Free energy of the three-level solid-on-solid model on the stacked kagome lattice

The infinite stacked kagome lattice has sites A, B and C in each cell (x,y,z). The bonds are A–A(0,0,1), A–B, A–B(−1,0,0), A–C, A–C(0,−1,0), B–B(0,0,1), B–C, B–C(1,−1,0), C–C(0,0,1) and their translates, where a bare letter means cell 0. Each site has a height h = 0 to 2, with steps gᵢⱼ = |hᵢ − hⱼ|, and eᵢ is 1 at either wall (h = 0 or 2) and 0 between them. The Boltzmann weight has a factor (5/6)^gᵢⱼ for each bond and (2/3)^eᵢ for each site. Z sums these weights on a box of N sites with free boundaries. Bound p = lim (ln Z)/N, which is −βf per site.

Bounds are rounded outwards (lower ones down, upper ones up). Gaps and percentages come from the printed numbers.

Give the states 0, 1, 2 independent probabilities (1/5, 3/5, 1/5) on every site. By Gibbs–Bogoliubov, p is at least any state's entropy plus its mean log weight, here 0.9503 + (48/25) ln(5/6) + (2/5) ln(2/3), so p ≥ 0.4380.

Order the sites by z, then y, then x, then letter, and write the weight as a product of one factor W per site, which depends on that site and on a few earlier ones, its shield. Summing over the last site turns its W into a number R(shield), and so on backwards, so each site multiplies Z by between min R and max R. Moving a positive factor from some sites in one W to their translates in another leaves p unchanged, and can make R more even. Each site is numbered 0, and its shield 1, 2, … is the first k of its list.
A: B(−1,0,0), C(0,−1,0), A(0,0,−1), C(1,−1,0), C(0,0,−1), B(0,0,−1), A(0,1,−1), B(−1,1,−1)
B: A, C(1,−1,0), B(0,0,−1), C(0,0,−1), A(1,0,−1), C(2,−1,0), A(0,1,−1), C(1,0,−1)
C: B, A, C(0,0,−1), A(0,1,−1), B(−1,1,−1), C(−1,0,0), C(0,1,−1), B(0,1,−1)
Shield states are listed up to reflecting the heights.

With nothing moved, only the sites that interact with site 0 matter.
A: W = (5/6)^(g₀₁ + g₀₂ + g₀₃) · (2/3)^e₀, so R(000) = 0.667 + 0.579 + 0.223 = 1.469, R(001) = R(010) = R(100) = 0.556 + 0.694 + 0.268 = 1.518, R(002) = R(020) = R(022) = 0.4630 + 0.5787 + 0.3215 ≈ 1.363, R(011) = R(101) = R(110) = 0.463 + 0.833 + 0.322 = 1.618, R(012) = R(021) = R(102) = 2×0.386 + 0.694 = 1.466, R(111) = 2×0.386 + 1 = 1.772.
B: W = (5/6)^(g₀₁ + g₀₂ + g₀₃) · (2/3)^e₀, so R(000) = 0.667 + 0.579 + 0.223 = 1.469, R(001) = R(010) = R(100) = 0.556 + 0.694 + 0.268 = 1.518, R(002) = R(020) = R(022) = 0.4630 + 0.5787 + 0.3215 ≈ 1.363, R(011) = R(101) = R(110) = 0.463 + 0.833 + 0.322 = 1.618, R(012) = R(021) = R(102) = 2×0.386 + 0.694 = 1.466, R(111) = 2×0.386 + 1 = 1.772.
C: W = (5/6)^(g₀₁ + g₀₂ + g₀₃) · (2/3)^e₀, so R(000) = 0.667 + 0.579 + 0.223 = 1.469, R(001) = R(010) = R(100) = 0.556 + 0.694 + 0.268 = 1.518, R(002) = R(020) = R(022) = 0.4630 + 0.5787 + 0.3215 ≈ 1.363, R(011) = R(101) = R(110) = 0.463 + 0.833 + 0.322 = 1.618, R(012) = R(021) = R(102) = 2×0.386 + 0.694 = 1.466, R(111) = 2×0.386 + 1 = 1.772.
Hence, rounding outwards, 1.363 × 1.363 × 1.363 ≤ e^(3p) ≤ 1.772 × 1.772 × 1.772, and 0.309 ≤ p ≤ 0.573.

At k = 3, move factors from 3 of A to 0 of A; 2 of A to 0 of C; 1 of B to 0 of A; 2 of B to 0 of C; 2 of C to 0 of A; 1 of C to 0 of B and 3 of C to 0 of C.
A: W = (5/6)^(g₀₁ + g₀₂ + g₀₃) · (2/3)^e₀ · (10/11)^(e₀ − e₂ − e₃) · (11/12)^(2e₀), so R(000) = 1.523, R(001) = R(010) = 1.456, R(002) = R(020) = R(022) = 1.425, R(011) = 1.433, R(012) = R(021) = 2×0.324 + 0.764 = 1.412, R(100) = 0.5135 + 0.8403 + 0.2476 ≈ 1.601, R(101) = R(110) = 1.576, R(102) = 1.553, R(111) = 1.589.
B: W = (5/6)^(g₀₁ + g₀₂ + g₀₃) · (2/3)^e₀ · (12/11)^(e₁ + e₂) · (12/13)^e₀, so R(000) = 1.666, R(001) = 0.6103 + 0.8264 + 0.2943 = 1.731, R(002) = R(020) = R(022) = 1.550, R(010) = R(100) = 1.587, R(011) = R(101) = 1.699, R(012) = R(102) = 2×0.3885 + 0.7576 ≈ 1.535, R(021) = 1.674, R(110) = 1.557, R(111) = 1.712.
C: W = (5/6)^(g₀₁ + g₀₂ + g₀₃) · (2/3)^e₀ · (10/11)^(2e₀ − e₃) · (11/12)^(e₀ − e₂) · (13/12)^e₁, so R(000) = 0.657 + 0.752 + 0.220 = 1.629, R(001) = 1.558, R(002) = R(020) = R(022) = 1.525, R(010) = 1.571, R(011) = 1.547, R(012) = 1.524, R(021) = 2×0.3454 + 0.8207 ≈ 1.512, R(100) = 1.582, R(101) = 1.557, R(102) = 1.535, R(110) = 1.570, R(111) = 1.585.
Hence, rounding outwards, 1.412 × 1.534 × 1.511 ≤ e^(3p) ≤ 1.602 × 1.732 × 1.629, and 0.395 ≤ p ≤ 0.503.

Next, arbitrary moved factors are optimized for each side separately, the lower one by a local search. The upper bound is then the Markov entropy decomposition, which replaces the entropy per site by that of a site given its shield. Gaps are relative to Δ = p − 0.3421, the gain over uniformly random states, which is 0.109 at the midpoint of the best bounds.
k | shield states | p ≥ | p ≤ | gap/Δ | time
3 | 42 | 0.443 | 0.470 | 25% | 0.1 s
4 | 123 | 0.445 | 0.462 | 16% | 0.2 s
5 | 366 | 0.4486 | 0.4559 | 6.7% | 0.3 s
6 | 1,095 | 0.4499 | 0.4528 | 2.7% | 0.6 s
7 | 3,282 | 0.4501 | 0.4526 | 2.3% | 2 s
8 | 9,843 | 0.4502 | 0.4524 | 2.0% | 9 s

Adding B(0,0,−1) for A, C(2,−1,0) for B and C(−1,0,0) for C at k = 6 divides the gap by 2.5, while adding A(0,1,−1) for A, A(0,1,−1) for B and C(0,1,−1) for C at k = 7 removes 14% of it. The Bethe approximation, 0.4505, is not excluded by the bounds. At k = 5, the upper bound is 0.573 with nothing moved, 0.4797 with one-site factors, 0.4562 with pairs and 0.4559 with triples, as with all factors.

The local distribution that attains the k = 8 upper bound has, uncertified, ⟨gᵢⱼ⟩ = 0.617 and ⟨eᵢ⟩ = 0.431, against 0.640 and 0.400 in the product state. With the weight (2/3)^(eᵢ) changed to w^(eᵢ), the bounds on p are these.
w | product state ≥ | k = 5 ≥ | k = 5 ≤
1/3 | 0.223 | 0.2275 | 0.2295
1/2 | 0.332 | 0.3402 | 0.3445
3/5 | 0.396 | 0.4058 | 0.4119
2/3 | 0.438 | 0.4486 | 0.4559
3/4 | 0.489 | 0.5008 | 0.5097
4/5 | 0.518 | 0.5314 | 0.5412
7/8 | 0.562 | 0.576 | 0.588